Zero-range trimers of one atom each of ¹⁷⁴Yb, ⁴¹K and ⁷Li

One atom each of ¹⁷⁴Yb, ⁴¹K and ⁷Li are at rest in the continuum, with orbital angular momentum L = 0. Units are such that ħ²/2m = 7/174, 7/41 and 1. The ¹⁷⁴Yb–⁷Li and ⁴¹K–⁷Li pairs alone have zero-range s-wave forces, which act only while the third particle's wave number q is below Λ = 1. The scattering length is a₁ = −20, −200, −1000, ∞, 1000, 200 or 20 for the first, with a₂ = 200. Enclose the trimers' energies E = −B.

Bounds and ranges are rounded outwards (lower ends down, upper ends up), with λ and each entry of Schur's maximum rounded up. Percentage excesses come from the printed bounds.

Counting levels. Below the dimer threshold, the number of levels under −B equals the number of eigenvalues above 1 of the Skorniakov–Ter-Martirosian kernel K(q, q′) on 0 < q < Λ (Birman–Schwinger). With k = ħ²/2m, a pair ij and its spectator l have kinetic energy κp² + νq², where κ = kᵢ + kⱼ and ν = kₗ + kᵢkⱼ/κ, and d(q) is the pair's inverse scattering amplitude. Passing a particle k from a pair κ to a pair κ′ contributes w/(π sin φ) times the Legendre function Q₀(z) = artanh(1/z), where sin φ = k/√(κκ′) and w counts the exchanges:
¹⁷⁴Yb–⁷Li has κ = 181/174 and ν ≈ 0.2094, so d₁(q) = √(0.2013q² + (174/181)B) − 1/a₁;
⁴¹K–⁷Li has κ = 48/41 and ν ≈ 0.1861, so d₂(q) = √(0.1589q² + (41/48)B) − 1/a₂;
w = 1 and sin φ ≈ 0.9062 give K₁₂ ≈ 0.3513 Q₀[((48/41)q² + (181/174)q′² + B)/(2qq′)]/√(d₁(q) d₂(q′)).
K is symmetric, and its other blocks vanish. These decimals are rounded, and everything is calculated from the unrounded κ, ν and sin φ.

Scale invariance. At B = 1/a = 0 and without the cut-off, each block multiplies q^(is − 1/2) by 2w sinh(φs)/[s sin 2φ cosh(πs/2)], with q measured in units of √κ. At s = 0 these form the matrix [0, 2.9593; 2.9593, 0], whose top eigenvalue is at most λ = 2.96. It falls to 1 at s₀ ∈ [1.35712, 1.35713], so when every a is infinite there is an Efimov tower, with energy ratios tending to exp(2π/s₀) ≈ 102.5. Since Q₀ is positive and falls as B grows, Schur's test rules out levels below −B if d(q) ≥ λq√(ν/κ) for all q < Λ. Take a₁ = ∞, where the threshold is at B ≈ 2.927×10⁻⁵. The worst q is Λ, so B ≤ max of κ(λΛ√(ν/κ) + 1/a)² − νΛ², that is of 1.63 and 1.46.

Sharper tests. A trace of K² or K⁴ below 1 also excludes levels. For two-sided bounds, K is interpolated at n Gauss points on each of about 7 panels (more at shallower depths). Analyticity bounds the error in the Hilbert–Schmidt norm by a δ ∝ 3⁻ⁿ, and no eigenvalue moves by more. For the lowest level:
test | B ≥ | B ≤ | its excess over the best lower bound | time
Schur's test | – | 1.63 | 4679% | <0.01 s
tr K² < 1 | – | 0.0847 | 148% | 0.08 s
tr K⁴ < 1 | – | 0.0551 | 62% | 0.09 s
n = 7, δ ≈ 0.14 | 0.011 | 0.058 | 70% | 0.1 s
n = 10, δ ≈ 0.0050 | 0.0334 | 0.0348 | 2.0% | 0.1 s
n = 14, δ ≈ 6.2×10⁻⁵ | 0.034101 | 0.034118 | 0.025% | 0.1 s
n = 19, δ ≈ 2.5×10⁻⁷ | 0.03410932 | 0.03410945 | 0.00038% | 0.1 s
At that level K's largest eigenvalues in size are about 1.000, −1.000, 0.221, −0.221 and 0.063; all but the 1 are slack in the traces. As the depth below threshold shrinks, the three highest eigenvalues rise (uncertified; the trace runs over all, unrounded):
depth | first | second | third | tr K²
3 | 0.0335 | 0.00028 | 3.6×10⁻⁶ | 0.002241
0.3 | 0.3276 | 0.0279 | 0.00344 | 0.2162
0.03 | 1.042 | 0.2388 | 0.0702 | 2.296
0.003 | 1.690 | 0.6233 | 0.2547 | 6.653
0.0003 | 2.135 | 1.044 | 0.5105 | 12.04
3×10⁻⁶ | 2.717 | 1.696 | 0.9657 | 23.42
3×10⁻⁸ | 2.902 | 1.845 | 1.067 | 27.23

The spectrum, with n = 19 (14 for the last column) and up to five levels. Depths are measured from the threshold.
a₁ | threshold B | depths of the levels | any other is shallower than
−20 | 2.927×10⁻⁵ | [0.02592, 0.02593]; [4.706×10⁻⁶, 4.708×10⁻⁶] | 3×10⁻⁹
−200 | 2.927×10⁻⁵ | [0.03319, 0.03320]; [0.0002937, 0.0002939] | 3×10⁻⁹
−1000 | 2.927×10⁻⁵ | [0.03390, 0.03391]; [0.0003633, 0.0003634]; [5.466×10⁻⁷, 5.468×10⁻⁷] | 3×10⁻⁹
∞ | 2.927×10⁻⁵ | [0.03408, 0.03409]; [0.0003825, 0.0003826]; [1.390×10⁻⁶, 1.391×10⁻⁶] | 3×10⁻⁹
1000 | 2.927×10⁻⁵ | [0.03426, 0.03427]; [0.0004024, 0.0004025]; [2.767×10⁻⁶, 2.768×10⁻⁶] | 3×10⁻⁹
200 | 2.927×10⁻⁵ | [0.03498, 0.03499]; [0.0004899, 0.0004900]; [1.707×10⁻⁵, 1.708×10⁻⁵] | 3×10⁻⁹
20 | 0.002601 | [0.04140, 0.04141]; [0.0002305, 0.0002306] | 3×10⁻⁷